Forces and potentials from energy bounds for ¹A₁, ³B₂ and ³A₁ in He₄⁶⁺ (T shape, R = 1.25 bohr)

Two electrons move in the continuum around fixed nuclei: He(2), He(3) and He(4) are each a distance R from He(1), with He(2) and He(3) opposite and He(4) at right angles to them, where R = 1.25. In atomic units Ĥ = h₁ + h₂ + 1/r₁₂, with h = −∇²/2 − 2/r_He(1) − 2/r_He(2) − 2/r_He(3) − 2/r_He(4). Energies omit the nuclear repulsion, 3·4/1.25 + 2·4/1.768 + 4/2.5 ≈ 15.725. The point group is C2v, with He(1) at (0, 0, −0.31), He(2) at (0, 1.25, −0.31), He(3) at (0, −1.25, −0.31) and He(4) at (0, 0, 0.94). In each of the sectors ¹A₁ (totally symmetric), ³B₂ (transforming like y) and ³A₁, the levels are E₀ ≤ E₁ ≤ …, with each multiplet counted once. What does an enclosure of E₀ prove about the exact state?

Bounds are rounded outwards (lower ones and ρ down, upper ones up), and the factor 2λ + 2c − s is rounded up. Relative widths come from the printed numbers.

Certified lower bounds on the levels of h include −7.005 (1a₁), −5.534 (1b₂), −5.378 (2a₁), −4.646 (3a₁), −3.313 (4a₁) and −3.256 (2b₂). Their sums bound the levels of Ĥ, as the repulsion is positive. Bazley's projection, 1/r₁₂ ≥ (Q r₁₂ Q)⁻¹ with Q spanned by the pairs of 20 orbitals, restores part of it:

sector | some low configurations without repulsion | Bazley's E₀ ≥ | Bazley's E₁ ≥
¹A₁ | (1a₁)² −14.010, 1a₁ 2a₁ −12.383, 1a₁ 3a₁ −11.651 | −12.964 | −11.446
³B₂ | 1a₁ 1b₂ −12.539, 1b₂ 2a₁ −10.912, 1a₁ 2b₂ −10.261 | −11.886 | −10.322
³A₁ | 1a₁ 2a₁ −12.383, 1a₁ 3a₁ −11.651, 1a₁ 4a₁ −10.318 | −11.682 | −10.978

A normalized ψ of K correlated Gaussians has λ = ⟨Ĥ⟩ and r = (Ĥ − λ)ψ. Even with half its kinetic energy, h is certified to stay above −9.5. So with T the electrons' kinetic energy and any s > 0, Ĥ + c ≥ (T + s)/2 for c = 19 + s/2. Given ρ ≤ E₁ and μ ≥ ⟨r|(Ĥ + c)⁻¹|r⟩, the weighted Temple inequality bounds λ − E₀ by ε = μ(ρ + c)/(ρ − λ). Where Bazley's bound on E₀ is closer, ε is the distance to that. The part χ of ψ orthogonal to the exact state lies above ρ and has ⟨χ|Ĥ − E₀|χ⟩ ≤ ε, so ‖χ‖² ≤ b = ε/(ρ − λ) and ⟨χ|T|χ⟩ ≤ τ = 2ε + (2λ + 2c − s)b. By hydrogen's inequality ⟨χ|1/r|χ⟩ ≤ ‖χ‖‖∇χ‖, its 1/r₁₂ is at most √(bτ), and its Σ1/r over both electrons twice that. For an operator A ≥ 0, √⟨A⟩ obeys the triangle inequality, so the exact mean lies between the two values (√⟨ψ|A|ψ⟩ ± √⟨χ|A|χ⟩)², once the larger is divided by 1 − b. Each step is rounded outwards, with μ covering the rounding of λ, and each ± has one more unit in its last digit for the rounding of the root before it.

¹A₁ has ρ = −11.446, s = 2 and c = 20. Some smaller bases give:

K | λ | μ | ε | b | τ | √(T in ψ) ± √τ | exact T
32 | −12.9022 | 0.00877 | 0.0516 | 0.0355 | 0.537 | 1.956 ± 0.734 | [1.4, 7.6]
64 | −12.90505 | 0.00135 | 0.00792 | 0.00543 | 0.0821 | 1.957 ± 0.288 | [2.7, 5.1]
128 | −12.905495 | 0.000155 | 0.000909 | 0.000623 | 0.00942 | 1.9575 ± 0.0972 | [3.46, 4.23]

At K = 256 (96 s), λ = −12.905543 and μ = 1.93×10⁻⁵. Rounding up, ε = 0.000114, b = 0.000114/1.459543 = 7.82×10⁻⁵, τ = 2·0.000114 + 12.19·7.82×10⁻⁵ = 0.00119 and √(bτ) = 0.000306.

A | mean in ψ | its root ± √(bound in χ) | exact mean | relative width
T | 3.83203 | 1.9576 ± 0.0346 | [3.69, 3.97] | 7.3%
1/r₁₂ | 1.00230 | 1.0011 ± 0.0176 | [0.967, 1.038] | 7.1%
Σ1/r_He(1) | 3.30364 | 1.8176 ± 0.0249 | [3.21, 3.40] | 5.8%
Σ1/r_He(2) | 1.72231 | 1.3124 ± 0.0249 | [1.65, 1.79] | 8.1%
Σ1/r_He(4) | 2.12169 | 1.4566 ± 0.0249 | [2.04, 2.20] | 7.5%

³B₂ has ρ = −10.322, s = 5 and c = 21.5. Some smaller bases give:

K | λ | μ | ε | b | τ | √(T in ψ) ± √τ | exact T
32 | −11.8658 | 0.00473 | 0.0202 | 0.0131 | 0.228 | 2.138 ± 0.479 | [2.7, 7.0]
64 | −11.86775 | 0.000745 | 0.00539 | 0.00349 | 0.0606 | 2.138 ± 0.248 | [3.5, 5.8]
128 | −11.868026 | 9.83×10⁻⁵ | 0.000711 | 0.000460 | 0.00799 | 2.1383 ± 0.0895 | [4.19, 4.97]

At K = 256 (95 s), λ = −11.8680599 and μ = 1.29×10⁻⁵. Rounding up, ε = 0.0000933, b = 0.0000933/1.5460599 = 6.04×10⁻⁵, τ = 2·0.0000933 + 14.27·6.04×10⁻⁵ = 0.00105 and √(bτ) = 0.000252.

A | mean in ψ | its root ± √(bound in χ) | exact mean | relative width
T | 4.57226 | 2.1383 ± 0.0326 | [4.43, 4.72] | 6.3%
1/r₁₂ | 0.64656 | 0.8041 ± 0.0160 | [0.621, 0.673] | 8.0%
Σ1/r_He(1) | 2.59864 | 1.6120 ± 0.0226 | [2.52, 2.68] | 6.2%
Σ1/r_He(2) | 2.14527 | 1.4647 ± 0.0226 | [2.07, 2.22] | 7.0%
Σ1/r_He(4) | 1.65426 | 1.2862 ± 0.0226 | [1.59, 1.72] | 7.9%

³A₁ has ρ = −10.978, s = 5 and c = 21.5. Some smaller bases give:

K | λ | μ | ε | b | τ | √(T in ψ) ± √τ | exact T
32 | −11.657 | 0.00756 | 0.025 | 0.0369 | 0.593 | 2.255 ± 0.772 | [2.1, 9.6]
64 | −11.6609 | 0.00126 | 0.0195 | 0.0286 | 0.459 | 2.256 ± 0.679 | [2.4, 8.9]
128 | −11.66141 | 0.000157 | 0.00242 | 0.00355 | 0.0570 | 2.256 ± 0.240 | [4.0, 6.3]

At K = 256 (85 s), λ = −11.661469 and μ = 2.21×10⁻⁵. Rounding up, ε = 0.000341, b = 0.000341/0.683469 = 0.000499, τ = 2·0.000341 + 14.68·0.000499 = 0.00801 and √(bτ) = 0.00200.

A | mean in ψ | its root ± √(bound in χ) | exact mean | relative width
T | 5.08798 | 2.2557 ± 0.0896 | [4.69, 5.51] | 16%
1/r₁₂ | 0.69920 | 0.8362 ± 0.0449 | [0.62, 0.78] | 23%
Σ1/r_He(1) | 2.72492 | 1.6507 ± 0.0634 | [2.51, 2.94] | 16%
Σ1/r_He(2) | 1.55801 | 1.2482 ± 0.0634 | [1.40, 1.73] | 21%
Σ1/r_He(4) | 2.88340 | 1.6981 ± 0.0634 | [2.67, 3.11] | 15%

The total energy E is E₀ ∈ [λ − ε, λ] plus the centres' own [15.7254, 15.7255]. The virial theorem gives the force on a uniform stretch, −R dE/dR = E + ⟨T⟩:

state | E | E + ⟨T⟩ | dE/dR | the frame tends to
¹A₁ | [2.8197, 2.8200] | [6.5097, 6.7900] | [−5.44, −5.20] | expand
³B₂ | [3.8572, 3.8575] | [8.2872, 8.5775] | [−6.87, −6.62] | expand
³A₁ | [4.0635, 4.0641] | [8.7535, 9.5741] | [−7.66, −7.00] | expand

The exact means are ordered (with overlapping ones in braces) as follows.
T: ¹A₁ < {³B₂, ³A₁}
1/r₁₂: {³A₁, ³B₂} < ¹A₁
Σ1/r_He(1): {³A₁, ³B₂} < ¹A₁
Σ1/r_He(2): {³A₁, ¹A₁} < ³B₂
Σ1/r_He(4): ³B₂ < ¹A₁ < ³A₁